Ground-state bootstrap of coupled anharmonic modes

On the whole of ℝ², with ħ = 1, H = ½(p_x² + p_y²) + V and
  V = 0.5x⁴ + 0.5y² + y⁴ + 2x²y² − 2y³.
Bound the ground energy E₀ on both sides.

Bounds, including derived ones, are rounded outwards (lower ones down, upper ones up). Widths, growth factors and percentages come from the printed numbers, and keep two significant digits.

The ground state is invariant under x → −x. The partial derivatives of V are
  V_x = 2x³ + 4xy²
  V_y = 4x²y + 4y³ − 6y² + y
Stationarity, ⟨[H, O]⟩ = 0, gives
  O = xp_x: ⟨p_x²⟩ = 2⟨x⁴⟩ + 4⟨x²y²⟩
  O = yp_y: ⟨p_y²⟩ = 4⟨x²y²⟩ + 4⟨y⁴⟩ − 6⟨y³⟩ + ⟨y²⟩
  O = p_y: 4⟨x²y⟩ + 4⟨y³⟩ − 6⟨y²⟩ + ⟨y⟩ = 0
So E₀ = ⟨ε⟩, with ε = 1.5x⁴ + 6x²y² + 3y⁴ − 5y³ + y².

Every state has ⟨O†O⟩ ≥ 0, and the ground state also has ⟨O†[H, O]⟩ ≥ 0, as O cannot lower its energy. For O = ∂_x + W, with a polynomial W, these are ⟨P⟩ ≥ 0 and ⟨N⟩ ≥ 0, where
  P = xV_x + W² − W_x, N = ½V_xx − 2WV_x + 0.5|∇W|², and likewise in the other variables.

From below:
  O = ∂_x + 1.2x + 1.1xy: P₁ = 2x⁴ + 5.21x²y² + 2.64x²y + 1.44x² − 1.1y − 1.2
  O = ∂_y − 0.5 + y + 0.1x² − 0.1y²: P₂ = 0.01x⁴ + 3.98x²y² + 4.01y⁴ + 0.2x²y − 6.2y³ − 0.1x² + 2.1y² − 0.8y − 0.75
  ε − 0.5P₁ − 0.5P₂ = 0.495x⁴ + 1.405x²y² + 0.995y⁴ − 1.42x²y − 1.9y³ − 0.67x² − 0.05y² + 0.95y + 0.975
This equals 0.7 + Σ vᵀGv, where the positive pivots of G's Gaussian elimination show that it is a sum of squares:
  v = (y², x², y, 1), G = [0.995, 0.6725, −0.95, −0.5; 0.6725, 0.495, −0.67, −0.35; −0.95, −0.67, 0.95, 0.475; −0.5, −0.35, 0.475, 0.275], pivots ≈ 1.0, 0.040, 0.024, 0.015
  v = (xy, x), G = [0.06, −0.04; −0.04, 0.03], pivots ≈ 0.060, 0.0033
Hence E₀ ≥ 0.7.

From above:
  O = ∂_x + 2.6x: N₃ = −10.4x⁴ − 20.8x²y² + 3x² + 2y² + 3.38
  O = ∂_y + 2.9y: N₄ = −23.2x²y² − 23.2y⁴ + 34.8y³ + 2x² + 0.2y² − 6y + 4.705
  −ε − 0.19N₃ − 0.15N₄ − 0.16V_y = 0.476x⁴ + 1.432x²y² + 0.48y⁴ − 0.64x²y − 0.86y³ − 0.87x² − 0.45y² + 0.74y − 1.34795
This equals −1.78 + Σ vᵀGv:
  v = (y², x², y, 1), G = [0.48, 0.446, −0.43, −0.43; 0.446, 0.476, −0.382, −0.441; −0.43, −0.382, 0.41, 0.37; −0.43, −0.441, 0.37, 0.43205], pivots ≈ 0.48, 0.062, 0.020, 0.018
  v = (xy, x), G = [0.54, 0.062; 0.062, 0.012], pivots ≈ 0.54, 0.0049
Hence E₀ ≤ 1.78.

Give weight 1 to x and y and weight 2 to each momentum. Both conditions, for all O up to a total weight, and stationarity, for products of two such O, form a semidefinite program in the moments. Its least and greatest ⟨H⟩ bound E₀, and its duals are checked exactly. The width between the bounds is relative to the zero-point energy, E₀ − min V ≈ 1.83.

constraints | free moments | lower | upper | width | seconds
⟨V⟩ with position moments only | 8 | −0.6932 | none | — | 0.02
weight 2, without ⟨O†[H, O]⟩ ≥ 0 | 7 | 0.75 | none | — | 0.04
weight 2 (8 operators) | 10 | 0.75 | 1.71 | 0.52 | 0.04
weight 3 (16 operators) | 20 | 1.1261 | 1.215 | 0.049 | 0.07
weight 4 (30 operators) | 30 | 1.134682 | 1.1370 | 0.0013 | 0.2
weight 5 (50 operators) | 48 | 1.13474037 | 1.1347467 | 3.5×10⁻⁶ | 0.7
weight 6 (80 operators) | 65 | 1.13474060 | 1.13474066 | 3.3×10⁻⁸ | 3

Trial states give E₀ ≤ 1.169 (Hartree product) and E₀ ≤ 1.13474062 (44 oscillator states a variable). The bootstrap's upper bound passes the first at weight 4.

With constraints left out at weight 4, each bound's distance from the opposite end of the best interval, [1.13474060, 1.13474062], grows by the factor in brackets:

restriction | lower | upper
no O above weight 2 mixes variables | 1.116 (×320) | 1.223 (×39)
⟨O†O⟩ only without momenta | 0.93 (×3500) | 1.29 (×69)
⟨O†[H, O]⟩ ≥ 0 only to weight 3, stationarity kept | 1.1278 (×120) | 1.214 (×35)
⟨O†O⟩ only to weight 3 | 1.1300 (×81) | 1.173 (×17)
no O of weight 4 acts on y | 1.1296 (×88) | 1.200 (×29)

The same constraints bound other means. The further columns are uncertified.

mean of | certified at weight 4 | a loose optimum at weight 2, without ⟨O†[H, O]⟩ ≥ 0 | Hartree product state
y | [0.5123, 0.5155] | 0.49 | 0.49
x² | [0.27244, 0.27324] | 0.30 | 0.26
y² | [0.5975, 0.6018] | 0.76 | 0.57
x²y² | [0.13038, 0.13116] | 0.082 | 0.15
x⁴ | [0.21605, 0.21687] | 0.27 | 0.19
p_x² | [0.9549, 0.9570] | 0.87 | 0.97

O = x − 0.18xy − 0.03x³ − 0.07xy² has zero mean, ⟨O[H, O]⟩ ≤ 0.3736 and ⟨O²⟩ ≥ 0.2094, so E₁ − E₀ ≤ 1.785 (diagonalization gives 1.448). The variance of y is at least 0.331, so the dipole sum rule makes its polarizability at least 4 × 0.331² ≥ 0.438. A Gaussian with variances 0.26 and 0.3, centred at (0, 0.49), gives E₀ ≤ 1.1923, above the best upper bound by 3.1% of the zero-point energy.